Building Bazley's bound for ¹A′, ³A′ and ³A″ in BeHeH⁵⁺ (isosceles triangle with apex angle 120°, R = 2 bohr)

Two electrons move in the continuum around fixed nuclei: Be and H are each a distance R from He, at an angle of 120°, where R = 2. In atomic units Ĥ = h₁ + h₂ + 1/r₁₂, with h = −∇²/2 − 4/r_Be − 2/r_He − 1/r_H. Energies omit the nuclear repulsion, 2/2 + 8/2 + 4/3.464 ≈ 6.155. The point group is Cs, with Be at (1.03, 0, 0), He at (−0.91, −0.48, 0) and H at (−2.30, 0.96, 0). In each of the sectors ¹A′ (totally symmetric), ³A′ and ³A″ (transforming like z), the levels are E₀ ≤ E₁ ≤ …, with each multiplet counted once. Which configurations carry the lower bound on E₀?

Bounds are rounded outwards (lower ones down, upper ones up). Gaps and percentages come from the printed numbers.

The states of h below −1.26 are counted by the eigenvalues above 1 of its Birman–Schwinger kernel. Expanding that in 1950 Sturmians, with a bound on the rest, shows that eigenvalue number 26 is at most 0.973, so there are only 25: 17×a′ + 8×a″. Gaussian orbitals |i⟩ approximate those, and 6×a′ + 2×a″ more, marked °, allow for correlation. Bounds on their residuals prove h ≥ Σ eᵢ|i⟩⟨i| − 1.26(1 − P), where P projects on all 33. These are the main ones used below, with their radius about the centre of charge, their mean inverse distance from each kind of centre (which shows where they sit) and their e:

orbital | √⟨r²⟩ | ⟨1/r_Be⟩ | ⟨1/r_He⟩ | ⟨1/r_H⟩ | e
1a′ | 1.11 | 4.00 | 0.50 | 0.29 | −9.297
2a′ | 1.17 | 0.61 | 1.88 | 0.48 | −4.593
3a′ | 1.49 | 0.98 | 0.57 | 0.34 | −3.276
1a″ | 1.53 | 1.00 | 0.52 | 0.30 | −3.257
4a′ | 1.4 | 0.98 | 0.96 | 0.40 | −3.219
5a′ | 2.1 | 1.04 | 0.38 | 0.25 | −2.974
2a″ | 1.9 | 0.56 | 0.68 | 0.41 | −2.362
7a′ | 2.3 | 0.48 | 0.68 | 0.43 | −2.215
9a′ | 2.5 | 0.52 | 0.46 | 0.60 | −1.891
4a″ | 3.0 | 0.49 | 0.36 | 0.25 | −1.739
5a″ | 2.8 | 0.43 | 0.44 | 0.43 | −1.580
13a′ | 3.6 | 0.50 | 0.27 | 0.20 | −1.572
9a″° | 2.1 | 0.79 | 0.76 | 0.34 | −0.813
19a′° | 2.1 | 1.51 | 0.71 | 0.35 | −0.810
10a″° | 1.9 | 1.78 | 0.51 | 0.30 | −0.307
22a′° | 2.0 | 1.98 | 1.66 | 0.35 | −0.227
23a′° | 2.0 | 1.73 | 2.10 | 0.40 | −0.019

Without repulsion a configuration has its bare energy, the sum of its e. A state with an electron outside P is only known to lie above −9.297 − 1.26 = −10.557, a ceiling on every bound from these orbitals. Bazley's projection restores part of the repulsion: by Cauchy–Schwarz, 1/r₁₂ is at least the operator that is (Q r₁₂ Q)⁻¹ on a set Q of configurations and 0 elsewhere, so that replacement lowers every level. A bound is set either by an eigenvalue of the matrix inside Q or by something left outside. Q starts from the lowest configuration. Each later step adds the lowest one outside if that holds the bound down, and otherwise the one that gains most at that step. The first few give a certificate: with their bare energies D on a diagonal and a rounded matrix M ≥ Q r₁₂ Q, completing squares in D + M⁻¹ − x leaves as many negative ones as there are eigenvalues below x. That is done with the exact M⁻¹ and shown rounded, without terms under 0.0005, and rounding M and x can leave it a little below the table's row for the same configurations. The conclusions use each table's last row, and not these short certificates.

¹A′ has 23·24/2 (a′⊗a′) + 10·11/2 (a″⊗a″) = 331 configurations. From above, 128 correlated Gaussians give −16.2430, which leaves 2.3510 to recover from bare (1a′)².

added to Q | its bare energy | bound set by | E₀ ≥ | recovered
(1a′)² | −9.297 − 9.297 = −18.594 | Q's matrix | −16.768 | 77.7%
1a′ 5a′ | −9.297 − 2.974 = −12.271 | Q's matrix | −16.735 | 79.1%
1a′ 22a′° | −9.297 − 0.227 = −9.524 | Q's matrix | −16.717 | 79.8%
1a′ 23a′° | −9.297 − 0.019 = −9.316 | Q's matrix | −16.687 | 81.1%
1a′ 13a′ | −9.297 − 1.572 = −10.869 | Q's matrix | −16.657 | 82.4%
1a′ 4a′ | −9.297 − 3.219 = −12.516 | Q's matrix | −16.641 | 83.1%
1a′ 2a′ | −9.297 − 4.593 = −13.890 | Q's matrix | −16.632 | 83.5%
all 331 |  | Q's matrix | −16.472 | 90.3%

For the first three, with x = −16.72:

rows of M | rows of M⁻¹, to four decimals | diagonal of D + M⁻¹ − x
0.548  −0.125  −0.078 | 1.8832  0.1871  0.1103 | 0.0092
−0.125  1.381  −0.209 | 0.1871  0.7565  0.1024 | 5.2055
−0.078  −0.209  1.687 | 0.1103  0.1024  0.6105 | 7.8065

The quadratic form is about 7.807(v₃ + 0.014v₁ + 0.013v₂)² + 5.204(v₂ + 0.036v₁)² + 0.0010v₁². Outside Q nothing is below 1a′ 2a′ at −13.890, so E₀ ≥ −16.72, against the table's −16.717.

³A′ has 23·22/2 (a′⊗a′) + 10·9/2 (a″⊗a″) = 298 configurations. From above, 256 correlated Gaussians give −13.3239, which leaves 0.5661 to recover from bare 1a′ 2a′.

added to Q | its bare energy | bound set by | E₀ ≥ | recovered
1a′ 2a′ | −9.297 − 4.593 = −13.890 | Q's matrix | −13.368 | 92.2%
1a′ 4a′ | −9.297 − 3.219 = −12.516 | Q's matrix | −13.353 | 94.9%
1a′ 7a′ | −9.297 − 2.215 = −11.512 | Q's matrix | −13.351 | 95.2%
2a′ 4a′ | −4.593 − 3.219 = −7.812 | Q's matrix | −13.349 | 95.6%
1a′ 9a′ | −9.297 − 1.891 = −11.188 | Q's matrix | −13.348 | 95.7%
2a′ 5a′ | −4.593 − 2.974 = −7.567 | Q's matrix | −13.346 | 96.1%
1a′ 19a′° | −9.297 − 0.810 = −10.107 | Q's matrix | −13.344 | 96.4%
all 298 |  | Q's matrix | −13.333 | 98.4%

For the first three, with x = −13.352:

rows of M | rows of M⁻¹, to four decimals | diagonal of D + M⁻¹ − x
1.917  −0.389  −0.166 | 0.5509  0.1322  0.0276 | 0.0129
−0.389  1.590  0.146 | 0.1322  0.6639  −0.0287 | 1.4999
−0.166  0.146  2.610 | 0.0276  −0.0287  0.3865 | 2.2265

The quadratic form is about 2.227(v₃ + 0.012v₁ − 0.013v₂)² + 1.500(v₂ + 0.088v₁)² + 0.0008v₁². Outside Q nothing is below 1a′ 3a′ at −12.573, so E₀ ≥ −13.352, against the table's −13.351.

³A″ has 23·10 (a′⊗a″) = 230 configurations. From above, 256 correlated Gaussians give −11.7287, which leaves 0.8253 to recover from bare 1a′ 1a″.

added to Q | its bare energy | bound set by | E₀ ≥ | recovered
1a′ 1a″ | −9.297 − 3.257 = −12.554 | Q's matrix | −11.812 | 89.9%
1a′ 4a″ | −9.297 − 1.739 = −11.036 | Q's matrix | −11.799 | 91.5%
1a′ 9a″° | −9.297 − 0.813 = −10.110 | Q's matrix | −11.793 | 92.2%
1a′ 10a″° | −9.297 − 0.307 = −9.604 | Q's matrix | −11.785 | 93.2%
1a′ 2a″ | −9.297 − 2.362 = −11.659 | Q's matrix | −11.779 | 93.9%
1a″ 5a′ | −3.257 − 2.974 = −6.231 | Q's matrix | −11.776 | 94.3%
1a′ 5a″ | −9.297 − 1.580 = −10.877 | Q's matrix | −11.772 | 94.8%
all 230 |  | Q's matrix | −11.750 | 97.4%

For the first three, with x = −11.794:

rows of M | rows of M⁻¹, to four decimals | diagonal of D + M⁻¹ − x
1.348  −0.304  −0.121 | 0.7729  0.1063  0.0791 | 0.0129
−0.304  2.658  −0.603 | 0.1063  0.4186  0.1330 | 1.1766
−0.121  −0.603  1.994 | 0.0791  0.1330  0.5465 | 2.2305

The quadratic form is about 2.231(v₃ + 0.035v₁ + 0.060v₂)² + 1.169(v₂ + 0.087v₁)² + 0.0013v₁². Outside Q nothing is below 1a′ 2a″ at −11.659, so E₀ ≥ −11.794, against the table's −11.793.

Taking out of the full Q every configuration with an orbital of one symmetry lowers the bounds by:

orbitals | ¹A′ | ³A′ | ³A″
a′ | 2.122 (to bare (1a′)²) | 0.557 (to bare 1a′ 2a′) | 0.804 (to bare 1a′ 1a″)
a″ | 0.023 | under 0.001 | 0.804 (to bare 1a′ 1a″)

The full bounds took 25 s. In the vector that attains each (uncertified), the slack comes from the projected repulsion and from replacing h by e. Those two parts reach from the unrounded bound up to that vector's own true energy, and so need not add up to the gap to the Gaussians' upper bound. That gap is also given relative to the ionization energy (the ion's ground energy, from a separate trial function, less this level's upper bound: −9.292 + 16.243 = 6.951 for ¹A′, −9.292 + 13.323 = 4.031 for ³A′, −9.292 + 11.728 = 2.436 for ³A″).

sector | leading weights | true − projected repulsion | ⟨h₁ + h₂⟩ − bare | gap
¹A′ | (1a′)² 0.988, 1a′ 5a′ 0.0031, 1a′ 4a′ 0.0018 | 2.2652 − 2.0404 = 0.2248 | 0.0262 | 0.2290 (3.3%)
³A′ | 1a′ 2a′ 0.988, 1a′ 4a′ 0.0095, 1a′ 3a′ 0.00054 | 0.5418 − 0.5401 = 0.0017 | 0.0074 | 0.0091 (0.23%)
³A″ | 1a′ 1a″ 0.933, 1a′ 2a″ 0.050, 1a′ 4a″ 0.010 | 0.7439 − 0.7292 = 0.0147 | 0.0132 | 0.0213 (0.87%)